The head of the 2 ← 0 band of ⁴⁴Ca²⁹Si

For the ³Σ⁻ state of ⁴⁴Ca²⁹Si, with electron spin ignored, let ρ = r/(2.789 Å) > 0 be the scaled bond length and z = 1 − 1/ρ. At rotational quantum number J, in cm⁻¹,

H_J = 0.1241(−d²/dρ² + J(J + 1)/ρ²) + V, V = 138700z² − 162000z³ − 290000z⁴ − 285000z⁵ + 7000000z⁶.

The constant B = 0.1241 belongs to the reduced mass 17.464 u. V was fitted to B3LYP/def2-TZVPP energies from 2.48 to 3.28 Å (rms error 1 cm⁻¹ about its unrounded minimum) and made to keep a single well outside that range; the rounded numbers define H_J.

Its eigenvalues are E(v, J), v = 0, 1, …. The R branch has lines R(J) = E(2, J + 1) − E(0, J). Find a J at which they stop rising and turn back, and prove it. All claims are about this model, not about experiment.

Bounds, including derived ones, are rounded outwards (lower ones down, upper ones up). Widths come from the rounded bounds, not all of which are printed.

An uncertified grid solution has rotational constants B₀ = 0.123716 and B₂ = 0.122149. With m = J + 1 the lines are then near 515.82 + 0.245865m − 0.001567m², highest at J ≈ 77.45. The centrifugal term −4Dm³, with D = 0.1241²/138700 = 1.11×10⁻⁷, moves this to 75.0, and the grid's own lines peak at J = 74. A proof needs opposite signs for

R(74) − R(73) = E(2, 75) − E(2, 74) − E(0, 74) + E(0, 73),
R(75) − R(74) = E(2, 76) − E(2, 75) − E(0, 75) + E(0, 74).

Upper bounds alone decide neither. Sharp lower bounds up to v = 2 need a rough one on v = 3. Sturm's theorem gives V ≥ 102000z² on z < 1. This Kratzer potential has the exact levels 102000·(1 − g/n²), with g = 102000/0.1241 = 821917.808 and n = v + ½ + √(g + (J + ½)²). Hence E(3, 73) ≥ 1441.4 (n = 913.071360), E(3, 74) ≥ 1459.3 (n = 913.152713), E(3, 75) ≥ 1477.4 (n = 913.235158) and E(3, 76) ≥ 1495.8 (n = 913.318695).

At J = 75, the 3 functions ρ^(1037 + k) exp(−1026ρ), k = 0, 1, 2, have Ritz values θ = 832.334, 1087.337, 1339.373, rounded up. The residuals (H − θᵢ)φᵢ of the Ritz vectors have the Gram matrix

G ≈ [19.484, −6.3050, 2.9841; −6.3050, 76.017, −17.287; 2.9841, −17.287, 185.28].

The distances to 1477.4 are d = 645.07, 390.06, 138.03. Lehmann's lower bounds are the eigenvalues of the matrix form of Temple's formula,

θᵢδᵢⱼ − Gᵢⱼ/√(dᵢdⱼ) ≈ [832.303, 0.013, −0.010; 0.013, 1087.141, 0.075; −0.010, 0.075, 1338.031],

namely E(0, 75) ≥ 832.303, E(1, 75) ≥ 1087.141 and E(2, 75) ≥ 1338.030.

The table's first two rows take their upper bounds from ρ^1037 to ρ^1039, times exp(−1026ρ), and each later row adds one power at either end. Widths of enclosures are relative to 2B = 0.2482, the spacing of lines near the band's origin. Bounds that are not printed are kept to 7 decimals. Lehmann's times leave out optimizing the Kratzer potential and the exponents.

lower bounds | width of E(0, 75) | width of E(2, 75) | R(74) − R(73) | R(75) − R(74) | time
Kratzer | 7470% | 33200% | [−101, 101] | [−101, 101] | 300 ms
Lehmann, 3 functions | 12% | 541% | [−1.4, 1.4] | [−1.4, 1.4] | 20 ms
Lehmann, 5 functions | 0.0061% | 527% | [−1.4, 1.4] | [−1.4, 1.4] | 20 ms
Lehmann, 7 functions | 4.0×10⁻⁵% | 0.65% | [−0.0006, 0.0027] | [−0.0042, −0.0008] | 30 ms
Lehmann, 9 functions | 4.0×10⁻⁵% | 0.052% | [0.00089, 0.00115] | [−0.00262, −0.00234] | 30 ms
Lehmann, 11 functions | 4.0×10⁻⁵% | 0.00044% | [0.0010206, 0.0010229] | [−0.0024785, −0.0024761] | 40 ms

Both signs are first decided with 9 functions. The last row gives

J | E(0, J) | E(2, J + 1) | R(J)
73 | [795.8111496, 795.8111497] | [1320.9964586, 1320.9964596] | [525.1853089, 525.1853100]
74 | [813.9398036, 813.9398037] | [1339.1261343, 1339.1261354] | [525.1863306, 525.1863318]
75 | [832.3084313, 832.3084314] | [1357.4922847, 1357.4922858] | [525.1838533, 525.1838545]

So the R branch of ⁴⁴Ca²⁹Si turns back at J = 74, about 9.37 cm⁻¹ above the band's origin. The rigid estimate 77.45 is 3 lines too late, and the corrected one, 75.0, is 1 line too late.

Gaps and ratios use the printed bounds unless stated. Intermediate decimals and uncertified values are each rounded from full precision, but the formula for the lines and both estimates of J use the printed constants.